Ground state of a quantum tree with eight Dirichlet ends

The wires are AB, BC, CD, DE, DG, EF, FH, GI, GJ, HK, JM, KL, KN, BO, CO, EO, FO, HO, JO, LO, LO of length 1. On each, the Hamiltonian is −d²/dx². At an end marked O, ψ = 0. At the vertices A to N, ψ is continuous and its outgoing slopes add up to zero. Bound the lowest level λ₁.

Bounds are rounded outwards (lower ones down, upper ones up), and the tabulated energies are rounded up. Gaps come from the printed bounds.

The total length is 21, and cutting AB, GI, JM or KN would isolate a part from O, so rearrangement onto an interval with one free end gives λ₁ ≥ π²/1764 ≥ 0.00559.

The torsion function w solves −w″ = 1. Its vertex values, named after the vertices, obey Σ(own − neighbour's)/ℓ = Σℓ/2, summed over a vertex's wires, of lengths ℓ:

2A − 2B = 1
−2A + 6B − 2C = 3
−2B + 6C − 2D = 3
−2C + 6D − 2E − 2G = 3
−2D + 6E − 2F = 3
−2E + 6F − 2H = 3
−2D + 6G − 2I − 2J = 3
−2F + 6H − 2K = 3
−2G + 2I = 1
−2G + 6J − 2M = 3
−2H + 6K − 2L − 2N = 3
−2K + 6L = 3
−2J + 2M = 1
−2K + 2N = 1

So (A, B, C, D, E, F, G, H, I, J, K, L, M, N) = (850, 693, 758, 1110, 733, 618, 1368, 650, 1525, 998, 861, 444, 1155, 1018)/314.

wire | ℓ | w, with x from the first end | maximum | ∫w | ∫w²
AB | 1 | 425/157 − x²/2 | 2.707 at A | 2.54034 | 6.476
BC | 1 | 693/314 + 111x/157 − x²/2 | 2.457 at x = 111/157 | 2.39384 | 5.735
CD | 1 | 379/157 + 509x/314 − x²/2 | 3.535 at D | 3.05786 | 9.457
DE | 1 | 555/157 − 110x/157 − x²/2 | 3.535 at D | 3.01805 | 9.230
DG | 1 | 555/157 + 415x/314 − x²/2 | 4.357 at G | 4.02919 | 16.292
EF | 1 | 733/314 + 21x/157 − x²/2 | 2.343 at x = 21/157 | 2.23461 | 5.006
FH | 1 | 309/157 + 189x/314 − x²/2 | 2.149 at x = 189/314 | 2.10244 | 4.423
GI | 1 | 684/157 + x − x²/2 | 4.8567 at I | 4.69002 | 22.019
GJ | 1 | 684/157 − 213x/314 − x²/2 | 4.357 at G | 3.85085 | 14.946
HK | 1 | 325/157 + 184x/157 − x²/2 | 2.742 at K | 2.48938 | 6.236
JM | 1 | 499/157 + x − x²/2 | 3.678 at M | 3.51168 | 12.354
KL | 1 | 861/314 − 130x/157 − x²/2 | 2.742 at K | 2.16136 | 4.820
KN | 1 | 861/314 + x − x²/2 | 3.242 at N | 3.07537 | 9.480
BO | 1 | 693/314 − 268x/157 − x²/2 | 2.207 at B | 1.18684 | 1.816
CO | 1 | 379/157 − 601x/314 − x²/2 | 2.414 at C | 1.29034 | 2.152
EO | 1 | 733/314 − 288x/157 − x²/2 | 2.334 at E | 1.25053 | 2.019
FO | 1 | 309/157 − 461x/314 − x²/2 | 1.968 at F | 1.06741 | 1.464
HO | 1 | 325/157 − 493x/314 − x²/2 | 2.070 at H | 1.11837 | 1.609
JO | 1 | 499/157 − 841x/314 − x²/2 | 3.178 at J | 1.67251 | 3.640
LO | 1 | 222/157 − 287x/314 − x²/2 | 1.414 at L | 0.79034 | 0.793
LO | 1 | 222/157 − 287x/314 − x²/2 | 1.414 at L | 0.79034 | 0.793

For a positive function, the least value of −w″/w is a lower bound (Barta), so λ₁ ≥ 1/max w ≥ 0.2059. As a trial state, w gives λ₁ ≤ ∫w/∫w² ≈ 48.322/140.76, at most 0.3433.

Grounding one more vertex (ψ = 0 there) gives a lowest level of at most λ₂. The new torsion function peaks at 4.714 for A, 4.553 for B, 4.032 for C, 28/9 for D, 4.052 for E, 55/12 for F, 3.169 for G, 4.746 for H, 3.202 for I, 3.208 for J, 4.801 for K, 4.839 for L, 3.848 for M and 4.828 for N. With D grounded it has A = 2, B = 3/2, C = 1, E = 53/54, F = 13/9, G = 2, H = 50/27, I = 5/2, J = 2, K = 47/18, L = 37/27, M = 5/2, N = 28/9 and peaks at N, so Barta gives λ₂ ≥ 0.321.

The energy of w is 48.322/140.76 ≈ 0.3433, and its variance is 21/140.76 − 0.3433² ≈ 0.03134. Temple's inequality needs λ₂ above that energy, so 0.321 is of no use with w. Each further step solves −v″ = w and replaces w by v. The table gives its energy and variance, and Temple's bound both with λ₂ ≥ 0.321 and with λ₂ ≥ 0.483, which an exact count of levels proves.

step | upper | variance | lower, with 0.321 | with 0.483 | smaller gap/upper | time so far
1 | 0.3433 | 0.03134 | no bound | 0.1189 | 65% | <1 ms
2 | 0.31662 | 0.00277 | no bound | 0.2999 | 5.3% | 3 ms
3 | 0.30853 | 0.000939 | 0.2332 | 0.3031 | 1.8% | 6 ms
4 | 0.30553 | 0.00035 | 0.2829 | 0.3035 | 0.66% | 10 ms

With the bound on λ₂ at 1.58 times the last energy, this converges slowly. On a wire of length ℓ, a solution of energy k² is fixed by its end values, which allows an exact count. The number of levels below k² is Σ⌊kℓ/π⌋ plus the number of negative Gaussian pivots of the vertex matrix with diagonal Σ cot kℓ and off-diagonals −1/sin kℓ.

Here every kℓ is below π, so only the pivots count.

k | pivots, A to N | count
0.551 | 1.63, 2.64, 3.50, 3.84, 3.93, 3.95, 3.65, 3.95, 0.624, 2.27, 3.94, 3.96, 0.012, 0.024 | 0
0.5511 | 1.63, 2.64, 3.50, 3.84, 3.93, 3.95, 3.65, 3.94, 0.624, 2.26, 3.94, 3.96, 0.011, −0.031 | 1

The count alone gives 0.30360 ≤ λ₁ ≤ 0.30372.